The mixture A₆B in a one-dimensional trap, with contact forces

Six bosons A of mass 1 and one particle B of mass 3 move in ℝ, each with p²/2m + ½mx² (ħ = ω = 1). A pair at distance r has V = 0 for AA and V = −0.75δ(r) for AB. E is the ground-state energy.

Bounds, including those on the pairs' levels, are rounded outwards (lower ones down, upper ones up). The gap and percentages come from the printed numbers.

The total mass is 6 + 3 = 9. Post's identity makes H − 1/2 a sum of pair terms ½wp² + ½kr² + V, with k = mm′/9 and w = (m + m′)²/(9mm′). For gδ(r) the lowest level is η√(wk), where 2Γ(¾ − η/2)/Γ(¼ − η/2) = −γ and γ = g/(w³k)^¼.
pair | number | k | w | √(wk) | γ | η | level ≥
AA | 15 | 1/9 | 4/9 | 0.2222 | 0 | 0.5000 | 0.1111
AB | 6 | 1/3 | 16/27 | 0.4444 | −1.4614 | −0.9719 | −0.4320
So E ≥ 0.5 + 15 × 0.1111 − 6 × 0.4320 = −0.4255.

The internal kinetic energy of A₆ can be reshared, since any normalized mix of pᵢ − P/N, pⱼ − P′/N′ and two species' relative momentum is conjugate to r, with P and P′ their total momenta. A share s from N bosons of total mass M gives like pairs w = 4s/M, and n unlike pairs √w = Σ√(s(N − 1)²/Mn) + √((M + M′)²/9MM′n). A gives 0.22 (was 2/3) to AA and 0.78 (was 1/3) to AB (5 ms to optimize).
pair | w, rounded down | √(wk) | γ | η | level ≥
AA | 0.22 × 2/3 ≥ 0.14666 | 0.1277 | 0 | 0.5000 | 0.0638
AB | [√(0.78 × 25/36) + √(1/12)]² ≥ 1.0499 | 0.5916 | −0.95166 | −0.2864 | −0.1695
Now E ≥ 0.5 + 15 × 0.0638 − 6 × 0.1695 = 0.4400.

From above take exp(−½Σar²), with a = 0.13 for AA and 0.71 for AB. A pair has ⟨r²⟩ = (1/2)R and ⟨δ⟩ = 1/√(πR), where R is its resistance in a network of conductances a. Modes within A have stiffness 6 × 0.13 + 1 × 0.71 = 1.49. Energies are rounded up.
pair | R | (1/4)a(1/m + 1/m′) | (1/4)kR | ⟨V⟩ | all such pairs
AA | 2/1.49 ≈ 1.342 | 0.0650 | 0.0373 | 0 | 1.5345
AB | (5/6)/1.49 + 1/4.260 ≈ 0.7940 | 0.2367 | 0.0662 | −0.4748 | −1.0314
With the centre of mass, E ≤ 1.0031.

So 0.4400 ≤ E ≤ 1.0031. The gap 0.5631 is 20% of the trial state's Σ|⟨V⟩| = 2.85, and resharing closed 61% of Post's. Gaussians of the unrounded widths overshoot the reshared levels by totals of 0.0122 for AA and 0.5488 for AB, leaving 0.0021 for the trial state's extra kinetic energy and rounding.

Changing only AB gives:
V for AB | A's share to AB | Post | reshared | upper
0.75δ(r) | 0.38 | 4.823 | 4.828 | 5.457
−0.375δ(r) | 0.58 | 2.026 | 2.166 | 2.332
−1.5δ(r) | 0.953 | −9.149 | −4.327 | −2.318